A donor in a flat parabolic dot

The confinement has ω_x = 0.1 and ω_y = 0.5. In effective atomic units and without spin, H = ½p² + 0.005x² + 0.125y² − 1/r. Enclose E, the lowest level with even parity under x → −x and even parity under y → −y, in the 2D continuum.

Bounds, including intermediate ones, are rounded outwards (lower ones down, upper ones up), and each ε up to which W ≥ 0 is proved is rounded down. Gaps and percentages come from the printed numbers.

Expanded, H = H₀ − 1/r with H₀ = ½p² + 0.005x² + 0.125y². Its normal modes have Ω = 0.1 along x; Ω = 0.5 along y. So its spectrum in the sector starts at E₀ = 0.3.

Dropping the harmonic terms leaves the Coulomb level n = 1/2, so E ≥ −2. Giving 0.497p² to the attraction puts its level n = 1/2 at −2/0.994. Then H₀ − 0.497p² starts at 0.3·√0.006 ≥ 0.023. Together, E ≥ −1.990. From above, the trial function e^(−λr) with n, abs(m) = 1/2, 0 has ⟨H⟩ = 0.5λ² − 2λ + 0.0975/λ², and λ = 2 gives E ≤ −1.975.

To prove E ≥ ε, show that H − ε has no negative eigenvalue. For a share t of the kinetic energy, write H − ε = [t(p² + λ²)/2 − 1/r] + W. The bracket is diagonal in the Sturmians, which are Coulomb functions with the common exponent λ and ⟨1/r⟩ = 1. Its entries are tλn − 1, with n = radial nodes + |m| + ½, so only the first few are negative. If W ≥ 0, then W ≥ WP(PWP)⁻¹PW for any projector P (Aronszajn), and with P on a few Sturmians that leaves a finite matrix. For one function φ, with w = ⟨s, Wφ⟩ on each Sturmian s, the determinant changes sign, so that one negative eigenvalue is lifted, if ⟨φ, Wφ⟩ + Σw²/(tλn − 1) < 0. Sturmians left out of a table have w = 0.

Take t = 0.9967, λ = 2 and ε = −1.977. Then H₀ − 0.49835p² starts at 0.3·√0.0033 ≥ 0.017233. That is at least ε + tλ²/2 = 0.0164, so W ≥ 0. For the single Sturmian φ with n, abs(m) = 1/2, 0,
  Wφ = [0.0033/r − 0.023 + 0.005x² + 0.125y²]φ.
The table has each operator's element between s and φ at λ = 1. By scaling, w is their sum with the weights −0.023/2 = −0.0115, 0.005/2³ = 0.000625 and 0.125/2³ = 0.015625, plus 0.0033 for s = φ.
s (n, abs(m)) | overlap | x² | y² | w | tλn − 1 | w²/(tλn − 1)
1/2, 0 | 1/2 | 3/8 | 3/8 | 0.003644 | −0.0033 | −0.004024
3/2, 0 | −1/2 | −9/8 | −9/8 | −0.01253 | 1.9901 | 7.889e-5
5/2, 0 | 0 | 9/8 | 9/8 | 0.01828 | 3.9835 | 8.389e-5
5/2, 2 | 0 | 5√3/8 | −5√3/8 | −0.01624 | 3.9835 | 6.621e-5
7/2, 0 | 0 | −3/8 | −3/8 | −0.006094 | 5.9769 | 6.2e-6
7/2, 2 | 0 | −√15/8 | √15/8 | 0.007262 | 5.9769 | 8.8e-6
The last column and ⟨φ, Wφ⟩ = 0.003644 add up to −1.4e-4 < 0. That lifts the bracket's only negative entry, so E ≥ −1.977.

Now P takes all Sturmians with n ≤ N. The upper bound is Rayleigh–Ritz's in the same shells, with its own λ, and both are checked in interval arithmetic.
N | functions | λ | t | lower | upper | gap/binding | seconds, given λ
1/2 | 1 | 2.1 | 0.9318 | −1.976512 | −1.97562 | 3.9e-4 | 0.03
3/2 | 2 | 2 | 0.996 | −1.976487 | −1.97620 | 1.3e-4 | 0.02
5/2 | 4 | 2 | 0.9967 | −1.97645261 | −1.9764452 | 3.3e-6 | 0.03
9/2 | 9 | 2 | 0.996 | −1.976452333 | −1.976452251 | 3.6e-8 | 0.02
The binding energy obeys 2.276452251 ≤ E₀ − E ≤ 2.276452333, and relative gaps use its lower end. The earlier lower bounds fall short of the best upper one by 1.0% (free atom), 0.60% (shared kinetic energy) and 0.024% (one-function projection).

Perturbation theory from −2 adds 0.024375 at first order, and −6.560e-4 (|m| = 0) and −2.988e-4 (|m| = 2) at second order. Its total, −1.976580, is below the best lower bound by 0.0056% of the binding energy.

At N = 3/2 and λ = 2, a small t leaves more Sturmians with tλn < 1, and a large t makes W ≥ 0 fail sooner:
t | 1/(tλ) | W ≥ 0 is proved up to ε = | lower
0.1 | 5.00 | 0.084 | none found
0.2 | 2.50 | −0.132 | none found
0.5 | 1.00 | −0.788 | −1.9776
0.996 | 0.502 | −1.974 | −1.976487
0.997 | 0.502 | −1.97757 | −1.97757

The best Ritz function's moments (uncertified), with the first trial's in brackets, are ⟨1/r⟩ ≈ 4.04 (4.00), ⟨x²⟩ ≈ 0.183 (0.188) and ⟨y²⟩ ≈ 0.175 (0.188).

Varying a factor on the confining frequencies:
factor | E₀ | binding at least | at most
0.3 | 0.09 | 2.0878 | 2.0879
0.7 | 0.21 | 2.1982 | 2.1983
1 | 0.3 | 2.2764 | 2.2765
1.4 | 0.42 | 2.3750 | 2.3751

The sector's lowest level of H + gy² is concave in g, and its slope is the mean ⟨y²⟩. So the chords between lower bounds at ±g and E ≤ −1.976452251 enclose that mean.
g | lower at g | lower at −g | mean ≥ | ≤
0.002 | −1.976102011 | −1.976802977 | 0.17512 | 0.17537
0.0001 | −1.976434809 | −1.976469858 | 0.1744 | 0.1761
0.00002 | −1.976448828 | −1.976455838 | 0.1711 | 0.1794